Gap of a valence-bond solid of spins 5/2 and 3

An infinite chain repeats the sites A, B, C, D, of spins 5/2, 5/2, 3, 3. H = Σhᵢ has P(4) + P(5) on AB, P(7/2) + P(9/2) + P(11/2) on BC, P(4) + P(5) + P(6) on CD and P(7/2) + P(9/2) + P(11/2) on DA, where P(J) projects two neighbours on total spin J. Bound the bulk gap Δ.

All bounds are rounded outwards (lower ones down, upper ones up). The percentage width comes from the printed bounds, as does the percentage after “at least”, which is rounded down.

The ground state Ω has n = 2, 3, 3, 3 spin-½ singlets on AB, BC, CD, DA, which caps J at 3, 5/2, 3, 5/2, and is unique by the AKLT argument. With x = Sᵢ·Sᵢ₊₁:
AB: J = 0, 1, 2, 3, 4, 5 has x = −35/4, −31/4, −23/4, −11/4, 5/4, 25/4, so h = −(4x + 35)(4x + 31)(4x + 23)(4x + 11)(8x − 55)/29030400
BC, DA: J = 1/2, 3/2, 5/2, 7/2, 9/2, 11/2 has x = −10, −17/2, −6, −5/2, 2, 15/2, so h = (x + 10)(2x + 17)(x + 6)(8x² − 86x + 215)/151200
CD: J = 0, 1, 2, 3, 4, 5, 6 has x = −12, −11, −9, −6, −2, 3, 9, so h = (x + 12)(x + 11)(x + 9)(x + 6)(2x² − 26x + 75)/340200

Upper bounds. The single mode ΣuᵢSᵢᶻΩ is orthogonal to Ω. Sᵢᶻ raises a bond's total spin J by at most 1, so the bond costs K|uᵢ − uᵢ₊₁|², with K the product of the top J's probability, the mean squared matrix element and the first penalty. Correlations are ⟨SᵢᶻSⱼᶻ⟩ = (Sᵢ+1)(Sⱼ+1)/3 times −n/(n+2) for each bond between.
bond | J: probability | squared element | K | −n/(n+2)
AB | 0: 1/8, 1: 63/200, 2: 7/20, 3: 21/100 | 3 → 4: 20/21 | 1/5 | −1/2
BC | 1/2: 1/3, 3/2: 32/75, 5/2: 6/25 | 5/2 → 7/2: 10/7 | 12/35 | −3/5
CD | 0: 1/7, 1: 12/35, 2: 12/35, 3: 6/35 | 3 → 4: 11/7 | 66/245 | −3/5
DA | 1/2: 1/3, 3/2: 32/75, 5/2: 6/25 | 5/2 → 7/2: 10/7 | 12/35 | −3/5
For uᵢ = (−1)ⁱ a cell has energy 1132/245 and squared norm 43091/669, so Δ ≤ 0.0718. Optimizing a plane wave that alters Ω's matrix-product tensors on 1, 2 sites (41, 240 parameters, 0.2 s) gives Δ ≤ 0.0707, 0.0463 at a phase per cell of 0. On 1 site, waves with Sᶻ = 0, 1, 2 give 0.0707, 0.0707, 0.205.

On three sites the penalized spins of the two bonds overlap by 6j symbols. The lowest sectors of h₁ + h₂ with several states in which both bonds can be penalized:
sites | total spin | bond spins | overlaps | least nonzero level
ABC | 3 | 4,5 × 7/2,9/2,11/2 | [[4√11/21,19√55/462,√66/154], [2√66/63,5√330/1386,√11/462]] | 0.2496
ABC | 4 | 4,5 × 7/2,9/2,11/2 | [[4/7,25√11/154,√6006/462], [2√26/21,5√286/462,1/√924]] | 0.06062
ABC | 5 | 4,5 × 7/2,9/2,11/2 | [[√26/42,25√154/462,√66/22], [√39/9,5√231/198,1/√99]] | (E − 1)(E − 2)(1764E² − 3528E + 1339) = 0, E = (42 − 5√17)/42
BCD | 5/2 | 7/2,9/2,11/2 × 4,5 | [[4√11/21,2√66/63], [19√55/462,5√330/1386], [√66/154,√11/462]] | 0.2496
BCD | 7/2 | 7/2,9/2,11/2 × 4,5,6 | [[13√330/462,5√5/21,√1001/231], [74√3/231,43√22/924,√910/924], [√195/77,√1430/924,√14/924]] | 0.04812
BCD | 9/2 | 7/2,9/2,11/2 × 4,5,6 | [[−2√33/231,√182/21,√143/33], [47√39/462,17√154/462,4/33], [√78/22,√77/66,√2/66]] | (E − 2)(148176E⁴ − 592704E³ + 836808E² − 488208E + 95953) = 0, E = 0.4066
DAB has the same least levels as ABC.
CDA has the same least levels as BCD.
Over all sectors, listed or not, the nonzero levels are at least 0.0606 on ABC and DAB; 0.0481 on BCD and CDA. As H² ≥ Σ(hᵢ + hᵢ₊₁)² − Σhᵢ², and h² is at most its largest weight times h, H² ≥ γH holds with γ, set by CD, equal to 0.0481 + 0.0481 − 1, which is not positive.

Lower bounds. Let εₘ be the least nonzero level of m consecutive terms with open ends. Terms more than 1 apart commute, so their products are ≥ 0, and ‖h‖ ≤ 1. Squaring the block and adding its translates, as Knabe did, then gives Δ ≥ (mεₘ − 1)/(m − 1), which no length below makes positive. More flexibly, a semidefinite program makes Σᵢⱼhᵢhⱼ/(m − |i − j|) − γΣhᵢ/m + Y⊗1 − 1⊗Y ≥ 0 on the block, where Y acts on the excited states of m − 1 terms, within each total spin. Over all translates Y cancels and only distant products are missing, so H² ≥ γH and Δ ≥ γ.
m | largest matrix | εₘ ≥ | its total spin and sites | unknowns in Y | γ | seconds
2 | 6 | 0.0481 | 7/2, BCD | 11 | fails (≈ −0.89) | 0.1
3 | 28 | 0.0436 | 1, BCDA | 282 | fails (≈ −0.10) | 0.6
4 | 156 | 0.0473 | 7/2, ABCDA | 7747 | 0.0257 | 101

What mattered at m = 4. Each version of that inequality is limited by a worst block state (uncertified), whose products at distance 0, 1, … add up to about the best γ, in units of its energy. With Y = 0 it has 17, 33, 33, 17% of its energy on successive terms (averaged over degenerate states), whereas Y forces equal shares, on average over where the block starts.
version | % of its energy in the leading parts of h | products by distance | γ
Y = 0 | AB(4): 21, BC(7/2): 19, DA(7/2): 19, CD(4): 18, the rest: 23 | 1.000, −1.370, 0.175, 0.005 | none
no products beyond distance 1 | CD(4): 18, AB(4): 17, BC(7/2): 17, DA(7/2): 17, the rest: 31 | 1.000, −1.330 | none
full | CD(4): 25, BC(7/2): 19, DA(7/2): 19, AB(4): 18, the rest: 19 | 1.0000, −1.1678, 0.1874, 0.0061 | 0.0257

So 0.0257 ≤ Δ ≤ 0.0463, a width of 44% of the upper bound. The bound from the best explicit u above is too high by at least 55%.